Intermediate Hamiltonians for the Yukawa (Debye–Hückel) potential

In the continuum in three dimensions, H = −½∇² + V(r) in atomic units, with V(r) = −e^(−0.5r)/r. Bound the lowest level E with ℓ = 0, by splitting off a solvable Coulomb Hamiltonian H₀ and projecting the rest on N functions. Errors, in brackets, are relative to the binding energy.

Bounds are rounded outwards (lower ones down, upper ones up), and the Sturmians' κ and Z in the safe direction. Errors come from the printed numbers.

Write H = H₀ + W with W > 0. By Cauchy–Schwarz, W ≥ Σ|i⟩(B⁻¹)ᵢⱼ⟨j| for any N functions, where Bᵢⱼ = ⟨i|1/W|j⟩. Bazley takes H₀'s lowest eigenstates, so the levels are bounded below by those of an N×N matrix, but capped at the first level of H₀ that is left out. Ritz's upper bound uses ⟨i|W|j⟩ in place of B⁻¹. Integrals and eigenvalues are enclosed in interval arithmetic, and errors are measured from the middle of a validated node count's interval. The tables give that matrix's lowest eigenvalue, the cap, and the resulting bounds.

For ℓ = 0, −0.14811703 < E < −0.14811702. The base potential −1/r leaves W = 1/r − e^(−0.5r)/r. H₀'s levels begin −0.5, −1/8 and −1/18, and its first two reduced radial functions are r e^(−r) and (1 − r/2)r e^(−r/2). In the first, ⟨1/W⟩ ≈ 2.871381, whose inverse 0.348264 replaces ⟨W⟩ = 9/25 = 0.36. For N = 2, with normalized functions, B ≈ [[2.871381, −0.3920589], [−0.3920589, 6.420597]] and B⁻¹ ≈ [[0.3511925, 0.02144476], [0.02144476, 0.1570582]].
N | matrix's lowest | cap | lower | Ritz
1 | −0.15174 | −1/8 | −0.1518 (2.5%) | −0.1400 (5.5%)
2 | −0.15132 | −1/18 | −0.1514 (2.2%) | −0.1454 (1.8%)
3 | −0.15115 | −1/32 | −0.1512 (2.1%) | −0.1459 (1.5%)
4 | −0.15109 | −0.02 | −0.1511 (2.0%) | −0.1461 (1.4%)
6 | −0.15103 | −1/98 | −0.1511 (2.0%) | −0.1463 (1.2%)

Bound Coulomb states are not complete, but the Sturmians Sₙ, which are r e^(−κr) times Laguerre polynomials orthonormal in the weight 1/r, are. With a base −Z/r, they make H₀ + ½κ² diagonal, with entries κ(n + 1) − Z for n = 0, 1, …. Projecting W on Sₙ/r then proves E ≥ −½κ² if that diagonal plus B⁻¹ is positive, and no omitted entry is negative. Any Z ≥ 1 keeps W positive, and Z is taken about as large as the omitted entries allow. The Ritz column uses its own κ, at which −½κ² is its result. For N = 1, κ = 0.58 and Z = 1.15 give the entries −0.57 and 0.01, and B⁻¹ ≈ 0.570032 lifts the first to 0.000032. For N = 2, κ = 0.5486 and Z = 1.64 give the entries −1.0914, −0.5428 and 0.0058. Then B ≈ [[0.89173980, 0.15878977], [0.15878977, 0.81358760]], and the sum [[0.07037963, −0.2267472], [−0.2267472, 0.7305787]] has determinant 3.6×10⁻⁶.
N | κ | Z | lower | Sturmian Ritz | time
1 | 0.58 | 1.15 | −0.169 (14%) | none found | 40 ms
2 | 0.5486 | 1.64 | −0.1505 (1.6%) | −0.131 (12%) | 0.1 s
3 | 0.5454 | 2.1 | −0.14874 (0.42%) | −0.1444 (2.5%) | 0.2 s
4 | 0.54442 | 2.7 | −0.148197 (0.054%) | −0.14726 (0.58%) | 0.3 s
6 | 0.5442799 | 3.8 | −0.1481204 (0.0023%) | −0.148064 (0.036%) | 0.4 s
From below, two Sturmians beat the best result with six bound states.